He⁺ in a harmonic well, odd in z: a lower bound from the local energy, built term by term

An electron moves at distance r from a charge 2 fixed at the origin, and at distance ρ from the z axis. A harmonic trap centred on the origin has frequency 0.4 along z and 0 across. E is the lowest level with angular momentum 0 about the z axis that is odd in z. In atomic units
  H = −∇²/2 + V, with V = 2z²/25 − 2/r.
A large variational calculation gives E ≈ −0.269390 (computed), and the continuum for this symmetry starts at 0.6. The task is to prove a lower bound without a basis set.

The configurations are 0 ≤ ρ ≤ r, and V = −2/r + 2r²/25 − 2ρ²/25. The lowest state is unique and has no nodes beyond those that its symmetry forces, so it is χ times a function of r and ρ, where χ = z. As ∇²χ = 0, ∇²(χf) = χΔf, where Δf = ∇²f + 2∇χ·∇f/χ. Then
  |∇r|² = 1, |∇ρ|² = 1, ∇r·∇ρ = ρ/r, Δr = 4/r, Δρ = 1/ρ.

The local energy of φ = χ exp(−S) is
  W = Hφ/φ = V + ΔS/2 − |∇S|²/2.
For any state ψ of this form, integration by parts gives ⟨ψ|H − W|ψ⟩ = ∫|∇ψ − ψ∇φ/φ|²/2 ≥ 0, so E ≥ inf W (Barta's inequality). Here S must be finite inside the region. It may have cusps, but no kink across a surface, which would add a delta function to W. W is concave in the coefficients of S, so optimizing them is a convex problem with one constraint for each configuration, and only a few constraints are active. Adding a multiple of f to S changes W at the rate Δf/2 − ∇S·∇f. It can raise the best bound by at most its coefficient times the sum of these rates, weighted by the active constraints' Lagrange multipliers. Limits are for ε → 0⁺. Where W diverges, the constraint is that its leading coefficient is not negative, and the rates are those of that coefficient. The rates use the printed coefficients. Multipliers and optimized values are only computed. The multipliers add up to 1, apart from those where W diverges, and negligible ones are left out. “Proved” means that W ≥ the bound, with its denominators cleared, was verified rigorously for all configurations by Bernstein subdivision. Proved bounds are rounded down, and the gaps and their percentages come from the bounds and E as printed.

Start with S = αr, for which
  W = 2(α − 1)/r − α²/2 + 2r²/25 − 2ρ²/25.
With α = 1, E ≥ −0.5 is proved, which leaves a gap of 0.23 to the computed E.
At the optimum, the active constraint is:
  (1) r = 2, ρ = 2 (perpendicular to the axis): W = −α²/2 + α − 1, multiplier 1
Constraint (1) lies on r = ρ, where
  W = 2(α − 1)/ρ − α²/2.

Each new term comes from a scan of simple ones, with constants sized from the variational wave function. Every candidate in turn is added, with all the coefficients roughly optimized, and one is picked by how much of the gap it closes, with a penalty for a long Δf. The other candidates shown are sampled afterwards, favouring those that gain, but leaving out any that beat it or nearly tie. Pairs of the candidates shown are tried too, though some may be skipped. A pair is kept only if it looks clearly better than those tried that include the term picked and have no tiny coefficient. The search also tries dropping a term that it added earlier, or changing any constant in it. These tries are reported only when they are adopted.

Round 1. About 70 candidates are tried for a term βf, including these:
  f = r/(5 + ρ²), Δf = 4/(r(5 + ρ²)) − 4r/(5 + ρ²)² − 4ρ²/(r(5 + ρ²)²) + 8rρ²/(5 + ρ²)³.
  f = (r² − ρ²)/(2 + r)², Δf = 6/(2 + r)² − 16r/(2 + r)³ + 16ρ²/(r(2 + r)³) + 6r²/(2 + r)⁴ − 6ρ²/(2 + r)⁴.
  f = ρ²/(0.5 + ρ²), Δf = −8(2ρ² − 1)/(1 + 2ρ²)³.
  f = ln(3 + ρ), Δf = 1/(ρ(3 + ρ)) − 1/(3 + ρ)². It makes εW → β/6 at r = 2 + ε, ρ = ε, so β ≥ 0.
  f = r(r² − ρ²)/(2 + r), Δf = 14r/(2 + r) − 8ρ²/(r(2 + r)) − 10r²/(2 + r)² + 10ρ²/(2 + r)² + 2r³/(2 + r)³ − 2rρ²/(2 + r)³.
  f = ρ³/(2 + r)², Δf = 9ρ/(2 + r)² − 20ρ³/(r(2 + r)³) + 6ρ³/(2 + r)⁴.
With all the coefficients optimized again:
  f | rate at (1) | best β | bound
  r/(5 + ρ²) | 0.044 | 1.4 | −0.446
  (r² − ρ²)/(2 + r)² | 0.19 | no gain (meaning under about 1% of what is left to gain)
  ρ²/(0.5 + ρ²) | −0.14 | no gain
  ln(3 + ρ) | −0.17 | no gain
  r(r² − ρ²)/(2 + r) | 1.5 | 0.14 | −0.295
  ρ³/(2 + r)² | −0.47 | −0.34 | −0.386
Keep r(r² − ρ²)/(2 + r), so that S = αr + βr(r² − ρ²)/(2 + r).
With β = 0.143 and α = 1.07, E ≥ −0.296 is proved, which leaves a gap of 0.027.
At the optimum, the active constraints are:
  (1) r = 1.4, ρ = 1.4 (perpendicular to the axis): W = −α²/2 + 10α/7 + 21β/17 − 10/7, multiplier 0.66
  (2) r = 2.4, ρ = 0 (along the axis): multiplier 0.34
Constraint (2) lies on ρ = 0, where
  W = 2(α − 1)/r + 2r²/25 + 7βr/(2 + r) − 5βr²/(2 + r)² + βr³/(2 + r)³ − (α + 3βr²/(2 + r) − βr³/(2 + r)²)²/2.

Round 2. About 70 candidates are tried for a term γf, including these:
  f = ρ⁴/(r³(0.5 + r)), Δf = 16ρ²/(r³(0.5 + r)) − 24ρ⁴/(r⁵(0.5 + r)) − 6ρ⁴/(r⁴(0.5 + r)²) + 2ρ⁴/(r³(0.5 + r)³).
  f = ρ⁴/(2 + r²), Δf = 16ρ²/(2 + r²) − 26ρ⁴/(2 + r²)² + 8r²ρ⁴/(2 + r²)³. It makes ε²W → −2γ² at r = 1/ε, ρ = 1/ε, so γ = 0.
  f = ρ⁴/(0.5 + r)⁴, Δf = 16ρ²/(0.5 + r)⁴ − 48ρ⁴/(r(0.5 + r)⁵) + 20ρ⁴/(0.5 + r)⁶.
  f = ρ²/(0.5 + ρ²).
  f = ln(1 + r² − ρ²), Δf = 6/(1 + r² − ρ²) − 4r²/(1 + r² − ρ²)² + 4ρ²/(1 + r² − ρ²)².
  f = ρ³/r², Δf = 9ρ/r² − 14ρ³/r⁴.
With all the coefficients optimized again:
  f | rates at (1), (2) | weighted sum | best γ | bound
  ρ⁴/(r³(0.5 + r)) | −2.3, 0 | −1.5 | −0.011 | −0.2850
  ρ⁴/(0.5 + r)⁴ | −0.88, 0 | −0.58 | −0.028 | −0.2851
  ρ²/(0.5 + ρ²) | −0.35, 4 | 1.1 | 0.0013 | −0.2946
  ln(1 + r² − ρ²) | 3, −0.89 | 1.7 | 0.011 | −0.2860
  ρ³/r² | −2.9, 0 | −1.9 | −0.0072 | −0.2847
Keep ρ³/r², so that S = αr + βr(r² − ρ²)/(2 + r) + γρ³/r².
With γ = −0.007, β = 0.14 and α = 1.06, E ≥ −0.2853 is proved, which leaves a gap of 0.016.
At the optimum, the active constraints are:
  (1) r = 1.35, ρ = 1.08 (at 53° to the axis): multiplier 0.53
  (2) r = 2.05, ρ = 0.59 (at 17° to the axis): multiplier 0.47

Round 3. About 70 candidates are tried for a term δf, including these:
  f = ln(10 + r²), Δf = 10/(10 + r²) − 4r²/(10 + r²)².
  f = rρ²/(2 + r²), Δf = 4r/(2 + r²) + 8ρ²/(r(2 + r²)) − 22rρ²/(2 + r²)² + 8r³ρ²/(2 + r²)³.
  f = r², Δf = 10. It makes ε²W → −2δ² at r = 1/ε, ρ = 1/ε, so δ = 0.
  f = ρ⁴/(5 + r)⁴, Δf = 16ρ²/(5 + r)⁴ − 48ρ⁴/(r(5 + r)⁵) + 20ρ⁴/(5 + r)⁶.
  f = rρ²/(10 + r²), Δf = 4r/(10 + r²) + 8ρ²/(r(10 + r²)) − 22rρ²/(10 + r²)² + 8r³ρ²/(10 + r²)³.
  f = ρ²/r, Δf = 4/r − 6ρ²/r³.
  f = ρ, Δf = 1/ρ. It makes εW → δ/2 at r = 2 + ε, ρ = ε, so δ ≥ 0.
With all the coefficients optimized again:
  f | rates at (1), (2) | weighted sum | best δ | bound
  ln(10 + r²) | 0.14, −0.091 | 0.031 | 0.20 | −0.2792
  rρ²/(2 + r²) | −0.036, 0.52 | 0.23 | 0.036 | −0.2803
  ρ⁴/(5 + r)⁴ | 0.0016, 0.00099 | 0.0013 | 2.2 | −0.2821
  rρ²/(10 + r²) | 0.12, 0.23 | 0.17 | 0.066 | −0.2751
  ρ²/r | −0.58, 0.78 | 0.059 | no gain
  ρ | −0.39, 0.53 | 0.042 | no gain
Keep rρ²/(10 + r²), so that S = αr + βr(r² − ρ²)/(2 + r) + γρ³/r² + δrρ²/(10 + r²).
With δ = 0.066, γ = −0.009, β = 0.151 and α = 1.038, E ≥ −0.2753 is proved, which leaves a gap of 0.0059.
At the optimum, the active constraints are:
  (1) r = 2.26, ρ = 1.14 (at 30° to the axis): multiplier 0.55
  (2) r = 0.93, ρ = 0.71 (at 50° to the axis): multiplier 0.31
  (3) r = 3, ρ = 3 (perpendicular to the axis): multiplier 0.14

Round 4. About 60 candidates are tried for a term ηf, including these:
  f = ρ⁴/(5 + r)³, Δf = 16ρ²/(5 + r)³ − 36ρ⁴/(r(5 + r)⁴) + 12ρ⁴/(5 + r)⁵.
  f = (r² − ρ²)²/(2 + r)³, Δf = 4(20r + 2r² + 18ρ² − r³ + 6rρ²)(r² − ρ²)/(r(2 + r)⁵).
  f = ρ⁴/(0.5 + r)⁴.
  f = (r² − ρ²)/(0.5 + r)², Δf = 6/(0.5 + r)² − 16r/(0.5 + r)³ + 16ρ²/(r(0.5 + r)³) + 6r²/(0.5 + r)⁴ − 6ρ²/(0.5 + r)⁴.
  f = ln(1 + r² − ρ²).
  f = ρ⁴/(r³(2 + r)), Δf = 16ρ²/(r³(2 + r)) − 24ρ⁴/(r⁵(2 + r)) − 6ρ⁴/(r⁴(2 + r)²) + 2ρ⁴/(r³(2 + r)³).
  f = ρ³/r, Δf = 9ρ/r − 8ρ³/r³. It makes ε²W → −2η² at r = 1/ε, ρ = 1/ε, so η = 0.
With all the coefficients optimized again:
  f | rates at (1), (2), (3) | weighted sum | best η | bound
  ρ⁴/(5 + r)³ | 0.016, 0.011, −0.13 | −0.0060 | no gain
  (r² − ρ²)²/(2 + r)³ | −0.10, 0.093, 0 | −0.026 | −0.0056 | −0.2751
  ρ⁴/(0.5 + r)⁴ | 0.11, 0.076, −0.43 | 0.024 | 0.015 | −0.2749
  (r² − ρ²)/(0.5 + r)² | −0.20, 0.50, 0.24 | 0.079 | 0.012 | −0.2746
  ln(1 + r² − ρ²) | −0.73, 1.2, 3 | 0.39 | 0.0018 | −0.2747
  ρ⁴/(r³(2 + r)) | 0.13, 0.042, −0.45 | 0.022 | 0.014 | −0.2749
Keep (r² − ρ²)/(0.5 + r)², so that S = αr + βr(r² − ρ²)/(2 + r) + γρ³/r² + δrρ²/(10 + r²) + η(r² − ρ²)/(0.5 + r)².
With η = 0.01, δ = 0.063, γ = −0.006, β = 0.1511 and α = 1.0344, E ≥ −0.2747 is proved, which leaves a gap of 0.0053.
At the optimum, the active constraints are:
  (1) r = 2.27, ρ = 0.74 (at 19° to the axis): multiplier 0.43
  (2) r = 0.97, ρ = 0.66 (at 43° to the axis): multiplier 0.35
  (3) r = 2.8, ρ = 2.8 (perpendicular to the axis): multiplier 0.22

Round 5. About 60 candidates are tried for a term ζf, including these:
  f = ln(0.5 + r), Δf = 4/(r(0.5 + r)) − 1/(0.5 + r)².
  f = (r² − ρ²)²/r², Δf = 2 + 16ρ²/r² − 18ρ⁴/r⁴.
  f = ρ⁴/(0.5 + r)², Δf = 16ρ²/(0.5 + r)² − 24ρ⁴/(r(0.5 + r)³) + 6ρ⁴/(0.5 + r)⁴. It makes ε²W → −2ζ² at r = 1/ε, ρ = 1/ε, so ζ = 0.
  f = ρ⁴/(2 + r)², Δf = 16ρ²/(2 + r)² − 24ρ⁴/(r(2 + r)³) + 6ρ⁴/(2 + r)⁴. It makes ε²W → −2ζ² at r = 1/ε, ρ = 1/ε, so ζ = 0.
  f = ρ²/(3 + ρ), Δf = 4/(3 + ρ) − 5ρ/(3 + ρ)² + 2ρ²/(3 + ρ)³.
  f = (r² − ρ²)²/(2 + r)³.
With all the coefficients optimized again:
  f | rates at (1), (2), (3) | weighted sum | best ζ | bound
  ln(0.5 + r) | −0.27, 0.42, −0.16 | −0.0043 | no gain
  (r² − ρ²)²/r² | −3.7, 2.1, 0 | −0.86 | −0.0019 | −0.2733
  ρ²/(3 + ρ) | 0.28, 0.20, −0.62 | 0.054 | 0.022 | −0.2739
  (r² − ρ²)²/(2 + r)³ | −0.26, 0.10, 0 | −0.077 | −0.026 | −0.2729
Keep (r² − ρ²)²/(2 + r)³, so that S = αr + βr(r² − ρ²)/(2 + r) + γρ³/r² + δrρ²/(10 + r²) + η(r² − ρ²)/(0.5 + r)² + ζ(r² − ρ²)²/(2 + r)³.
With ζ = −0.026, η = 0.022, δ = 0.068, γ = −0.0006, β = 0.1568 and α = 1.0272, E ≥ −0.273 is proved, which leaves a gap of 0.0036.

In all, S = 1.0272r + 0.1568r(r² − ρ²)/(2 + r) − 0.0006ρ³/r² + 0.068rρ²/(10 + r²) + 0.022(r² − ρ²)/(0.5 + r)² − 0.026(r² − ρ²)²/(2 + r)³
gives E ≥ −0.273. The gap is 1.6% of the first one, and 0.42% of the binding energy. Optimized, all the terms give −0.2729, and leaving out one that was added earlier would give:
  without r(r² − ρ²)/(2 + r): −0.361
  without ρ³/r²: −0.2731
  without rρ²/(10 + r²): −0.2802
  without (r² − ρ²)/(0.5 + r)²: −0.2751